Temple's bound by hand for the lowest S level of charges −1, −1, +2 with masses 3, 2, 20

Particles 1, 2 and 3 have charges −1, −1, +2 and masses 3, 2, 20, and move in continuous space. With ħ = 1,
H = p₁²/6 + p₂²/4 + p₃²/40 − 2/r₁ − 2/r₂ + 1/r₁₂,
where r₁ and r₂ are measured from particle 3 and p₃ = −p₁ − p₂.
The S sector has L = 0 and even parity. Its continuum starts at E∞ = −5.21739130…, the 1s energy of the pair (1, 3), whose reduced mass is about 2.609. Enclose its lowest level E₁ with a single exponential, relative to the binding energy B = E∞ − E₁.

Bounds are rounded outwards (lower ones down, upper ones up). Gaps and the final percentages come from the printed numbers.

Removing the recoil. Particle 3's kinetic energy and a share of particle 1's attraction form a hydrogenic problem, so p₃²/40 − 0.261/r₁ ≥ −20 × 0.261²/2. That leaves an atom with a fixed centre:
H ≥ H′ = p₁²/6 + p₂²/4 − 1.739/r₁ − 2/r₂ + 1/r₁₂ − 0.68121

The next level. Removing the positive term 1/r₁₂ lowers the first levels to −9.21739… (1s1s), −6.21739… (1s2s), −5.81525… (2s1s) and −5.66183… (1s3s). On 1s1s, 1s2s and 2s1s, r₁₂ has the matrix D ≈ [0.48645, −0.12068, −0.078773; −0.12068, 1.5328, −0.0096330; −0.078773, −0.0096330, 1.2181], and by Cauchy–Schwarz 1/r₁₂ is at least the operator that is D⁻¹ on them and 0 elsewhere (Bazley's projection). Adding D⁻¹ to their energies gives [−7.09765, 0.16776, 0.13841; 0.16776, −5.55168, 0.01611; 0.13841, 0.01611, −4.98522], with eigenvalues −7.1243, −5.5354 and −4.9749. 1s3s and the higher states stay put, so, rounding down, E₂ ≥ −5.662. With no level in between, (H − E₁)(H + 5.662) ≥ 0, which is Temple's E₁ ≥ ⟨H⟩ − σ²/(−5.662 − ⟨H⟩) for a state with ⟨H⟩ < −5.662 and variance σ².

An uncorrelated function. Take φ = exp(−5.2r₁ − r₂), with θᵢ the angle at particle i:
Hφ/φ ≈ −5.457667 − 1/(150r₁) − 1.45/r₂ + 1/r₁₂ − 0.26 cos θ₃.
Here ⟨1/r₁⟩ = 5.2, ⟨1/r₂⟩ = 1, ⟨1/r₁₂⟩ = 28366/29791 and ⟨cos θ₃⟩ = 0, so ⟨H⟩ ≈ −5.457667 − 0.034667 − 1.450000 + 0.952167 = −5.990167, which rounds up to −5.9901. Also ⟨1/r₁₂²⟩ ≈ 1.690, ⟨1/r₁²⟩ = 54.08, ⟨1/(r₁r₁₂)⟩ = 24336/4805, ⟨1/r₂²⟩ = 2, ⟨1/(r₂r₁₂)⟩ = 1482/961, ⟨cos² θ₃⟩ = 1/3 and ⟨cos θ₃/r₁₂⟩ = 3380/29791. The covariances of 1/r₁, 1/r₂, 1/r₁₂ and cos θ₃ are
[27.0, 0, 0.113, 0; 0, 1.00, 0.590, 0; 0.113, 0.590, 0.783, 0.113; 0, 0, 0.113, 0.333].
Weighted by the coefficients in Hφ/φ, the diagonal gives 0.0012 + 2.1025 + 0.7830 + 0.0225 and the cross terms −1.7713, so σ² ≈ 1.138. Subtracting 1.138/0.3281 gives −9.459 ≤ E₁ ≤ −5.9901.

A correlated function. Take φ = exp(−5.2r₁ − 3.4r₂ + 0.6r₁₂):
Hφ/φ = −5107/600 − 1/(150r₁) − 0.13/r₂ + 0.5/r₁₂ + 1.04 cos θ₁ + 1.02 cos θ₂ − 0.884 cos θ₃.
Here ⟨1/r₁⟩ ≈ 4.8887, ⟨1/r₂⟩ ≈ 2.9238, ⟨1/r₁₂⟩ ≈ 2.0982, ⟨cos θ₁⟩ = 32521/62674, ⟨cos θ₂⟩ = 24869/31337 and ⟨cos θ₃⟩ = −5739/62674, so ⟨H⟩ ≈ −8.5117 − 0.0326 − 0.3801 + 1.0491 + 0.5396 + 0.8095 + 0.0809 = −6.4453, which rounds up to −6.445. The covariances of 1/r₁, 1/r₂, 1/r₁₂, cos θ₁, cos θ₂ and cos θ₃ are
[24.73, −0.2343, 1.328, −0.6931, 0.3904, 0.1223; −0.2343, 9.061, 2.030, 0.3904, −0.4271, 0.04928; 1.328, 2.030, 3.025, −0.1325, −0.2026, 0.3904; −0.6931, 0.3904, −0.1325, 0.2395, −0.03896, −0.2039; 0.3904, −0.4271, −0.2026, −0.03896, 0.1055, −0.08213; 0.1223, 0.04928, 0.3904, −0.2039, −0.08213, 0.3234].
Weighted by the coefficients in Hφ/φ, the diagonal gives 0.001 + 0.153 + 0.756 + 0.259 + 0.110 + 0.253 and the cross terms −0.498, so σ² ≈ 1.034. Subtracting 1.034/0.783 gives −7.766 ≤ E₁ ≤ −6.445.

For scale, a separate calculation with 126 Hylleraas terms gives −6.529902 ≤ E₁ ≤ −6.529841, whose upper end gives B ≈ 1.31. These are several choices of exp(−αr₁ − βr₂ + γr₁₂), some tuned on a coarse grid:
choice | α, β, γ | E₁ ≤ | σ² | E₁ ≥ | gap/B
hydrogenic | 5.2173…, 40/11, 0 | −6.1922 | 4.399 | −14.49 | 6.3
tuned for ⟨H⟩ at γ = 0 | 4.8, 2.6, 0 | −6.454 | 3.174 | −10.47 | 3.1
tuned for Temple at γ = 0 | 5.2, 1, 0 | −5.9901 | 1.138 | −9.459 | 2.6
tuned for ⟨H⟩ | 5, 2.8, 0.3 | −6.4808 | 1.648 | −8.494 | 1.5
tuned for Temple | 5.2, 3.4, 0.6 | −6.445 | 1.034 | −7.766 | 1.0
exact cusps | 5.2173…, 40/11, 1.2 | −6.291 | 2.43 | −10.16 | 3.0

One more term, ψ = (1 + t f) exp(−5.2r₁ − 3.4r₂ + 0.6r₁₂), with t chosen for the lower bound:
f | t | E₁ ≤ | σ² | E₁ ≥ | gap/B
r₁₂² | −0.15 | −6.430 | 0.900 | −7.602 | 0.89
r₁r₂ cos θ₃ | 0.73 | −6.487 | 0.558 | −7.164 | 0.52
(r₁ − r₂)² | 0.11 | −6.457 | 0.969 | −7.676 | 0.93
r₂² | 0.56 | −6.452 | 0.8656 | −7.548 | 0.84
The table leaves out f = r₁₂, r₁r₂, r₁, r₂ and (r₁₂ − r₂), each of which removes under 3% of the lower bound's error. For f = r₁r₂ cos θ₃, in Lehmann's form, E₁ ≥ −5.662 + ‖(H + 5.662)ψ‖²/⟨ψ|H + 5.662|ψ⟩ ≈ −5.662 − (1.648 − 1.144t + 0.7517t²)/(0.7832 + 0.1026t − 0.09401t²), which at t = 0.73 is at least −7.164.

Measured from −6.529841, that function's upper bound is 3.3% of B higher and its lower bound 48% lower, against 210% without repulsion. Bazley's small matrix itself gives E₁ ≥ −7.125, which is 45% lower, and so beats every Temple bound from these one- and two-term functions.